Ground-state bootstrap of a double well coupled to three harmonic modes

On the whole of ℝ⁴, with ħ = 1, H = 0.5p_x² + 0.5p_y² + 0.5p_z² + 0.125p_w² + V and
  V = 0.5(x² − 1)² + 0.5y² + 2x²y² + 2(z − y)² + (w − x²)².
Bound the ground energy E₀ on both sides.

Bounds, including derived ones, are rounded outwards (lower ones down, upper ones up). Widths, growth factors and percentages come from the printed numbers, and keep two significant digits.

Expanded, V = 1.5x⁴ + 2x²y² − 2x²w − x² + 2.5y² − 4yz + 2z² + w² + 0.5. The ground state is invariant under x → −x and (y, z) → (−y, −z). The partial derivatives of V are
  V_x = 6x³ + 4xy² − 4xw − 2x
  V_y = 4x²y + 5y − 4z
  V_z = −4y + 4z
  V_w = −2x² + 2w
Stationarity, ⟨[H, O]⟩ = 0, gives
  O = xp_x: ⟨p_x²⟩ = 6⟨x⁴⟩ + 4⟨x²y²⟩ − 4⟨x²w⟩ − 2⟨x²⟩
  O = yp_y: ⟨p_y²⟩ = 4⟨x²y²⟩ + 5⟨y²⟩ − 4⟨yz⟩
  O = zp_z: ⟨p_z²⟩ = −4⟨yz⟩ + 4⟨z²⟩
  O = wp_w: ⟨p_w²⟩ = −8⟨x²w⟩ + 8⟨w²⟩
  O = p_w: −2⟨x²⟩ + 2⟨w⟩ = 0
  O = yp_z − zp_y: −4⟨x²yz⟩ − 4⟨y²⟩ − ⟨yz⟩ + 4⟨z²⟩ = 0
So E₀ = ⟨ε⟩, with ε = 4.5x⁴ + 6x²y² − 5x²w − 2x² + 5y² − 8yz + 4z² + 2w² + 0.5.

Every state has ⟨O†O⟩ ≥ 0, and the ground state also has ⟨O†[H, O]⟩ ≥ 0, as O cannot lower its energy. For O = ∂_x + W, with a polynomial W, these are ⟨P⟩ ≥ 0 and ⟨N⟩ ≥ 0, where
  P = xV_x + W² − W_x, N = ½V_xx − 2WV_x + 0.5W_x² + 0.5W_y² + 0.5W_z² + 0.125W_w², and likewise in the other variables, with their own ⟨p²⟩ from above as the first term of P.

From below:
  O = ∂_x + 0.4x: P₁ = 6x⁴ + 4x²y² − 4x²w − 1.84x² − 0.4
  O = ∂_y + 1.9y − 1.1z: P₂ = 4x²y² + 8.61y² − 8.18yz + 1.21z² − 1.9
  O = ∂_z − 1.1y + 1.6z: P₃ = 1.21y² − 7.52yz + 6.56z² − 1.6
  O = ∂_w + 2.8w − 2.8x²: P₄ = 7.84x⁴ − 23.68x²w + 15.84w² − 2.8
  ε − 0.5P₁ − 0.5P₂ − 0.5P₃ − 0.125P₄ = 0.52x⁴ + 2x²y² − 0.04x²w − 1.08x² + 0.09y² − 0.15yz + 0.115z² + 0.02w² + 2.8
This equals 2.2 + 2x²y² + Σ vᵀGv, where the positive pivots of G's Gaussian elimination show that it is a sum of squares:
  v = (w, x², 1), G = [0.02, −0.02, 0; −0.02, 0.52, −0.54; 0, −0.54, 0.6], pivots ≈ 0.020, 0.50, 0.017
  v = (z, y), G = [0.115, −0.075; −0.075, 0.09], pivots ≈ 0.12, 0.041
Hence E₀ ≥ 2.2.

Give weight 1 to x and y and weight 2 to z, w and each momentum. Both conditions, for all O up to a total weight, and stationarity, for products of two such O, form a semidefinite program in the moments. Its least and greatest ⟨H⟩ bound E₀, and its duals are checked exactly. The width between the bounds is relative to the zero-point energy, E₀ − min V ≈ 3.22.

constraints | free moments | lower | upper | width | seconds
⟨V⟩ with position moments only | 11 | 0 | none | — | 0.08
weight 2, without ⟨O†[H, O]⟩ ≥ 0 | 10 | 2.27 | none | — | 0.1
weight 2 (12 operators) | 10 | 2.27 | 4.57 | 0.71 | 0.2
weight 3 (28 operators) | 34 | 3.207 | 3.36 | 0.048 | 0.2
weight 4 (72 operators) | 83 | 3.218445 | 3.2196 | 3.6×10⁻⁴ | 2
weight 5 (144 operators) | 219 | 3.2185117 | 3.2185218 | 3.1×10⁻⁶ | 41

Trial states give E₀ ≤ 3.50 (Hartree product) and E₀ ≤ 3.2185153 (20 oscillator states a variable). The bootstrap's upper bound passes the first at weight 3.

With constraints left out at weight 4, each bound's distance from the opposite end of the best interval, [3.2185117, 3.2185153], grows by the factor in brackets:

restriction | lower | upper
no O above weight 2 mixes variables | 3.121 (×1400) | 3.62 (×370)
no O above weight 2 mixes three variables | 3.218426 (×1.3) | 3.2201 (×1.5)
⟨O†[H, O]⟩ ≥ 0 only to weight 3, stationarity kept | 3.2118 (×96) | 3.36 (×130)
no O of weight 4 acts on y | 3.2172 (×19) | 3.237 (×17)
no O of weight 4 acts on z | 3.21820 (×4.5) | 3.2214 (×2.7)

The same constraints bound other means. The further columns are uncertified.

mean of | certified at weight 4 | a loose optimum at weight 2, without ⟨O†[H, O]⟩ ≥ 0 | Hartree product state
w | [0.33688, 0.33767] | 1.10 | 0.33
x² | [0.33688, 0.33767] | 1.10 | 0.33
y² | [0.29708, 0.29754] | 0.42 | 0.20
z² | [0.38858, 0.38895] | 0.49 | 0.25
w² | [0.30932, 0.30986] | 1.39 | 0.29
x²y² | [0.08631, 0.08661] | 0 within 10⁻⁴ | 0.066
z²w² | [0.11755, 0.11775] | not fixed | 0.071
y²w² | [0.08798, 0.08814] | not fixed | 0.057
x⁴ | [0.29259, 0.29341] | 1.22 | 0.27

O = 0.82y + z − 0.08yw − 0.08x²y + 0.01y³ has zero mean, ⟨O[H, O]⟩ ≤ 0.8033 and ⟨O²⟩ ≥ 0.8391, so E₁ − E₀ ≤ 0.958 (diagonalization gives 0.633). A Gaussian with variances 0.29, 0.2, 0.25 and 0.18, centred at (0, 0, 0, 0.29), gives E₀ ≤ 3.530, above the best upper bound by 9.7% of the zero-point energy. The harmonic approximation min V + ½Σω, with min V ≈ 0 and ω ≈ 0.40, 1.34, 3.35, 3.51, gives 4.3, which is provably too high.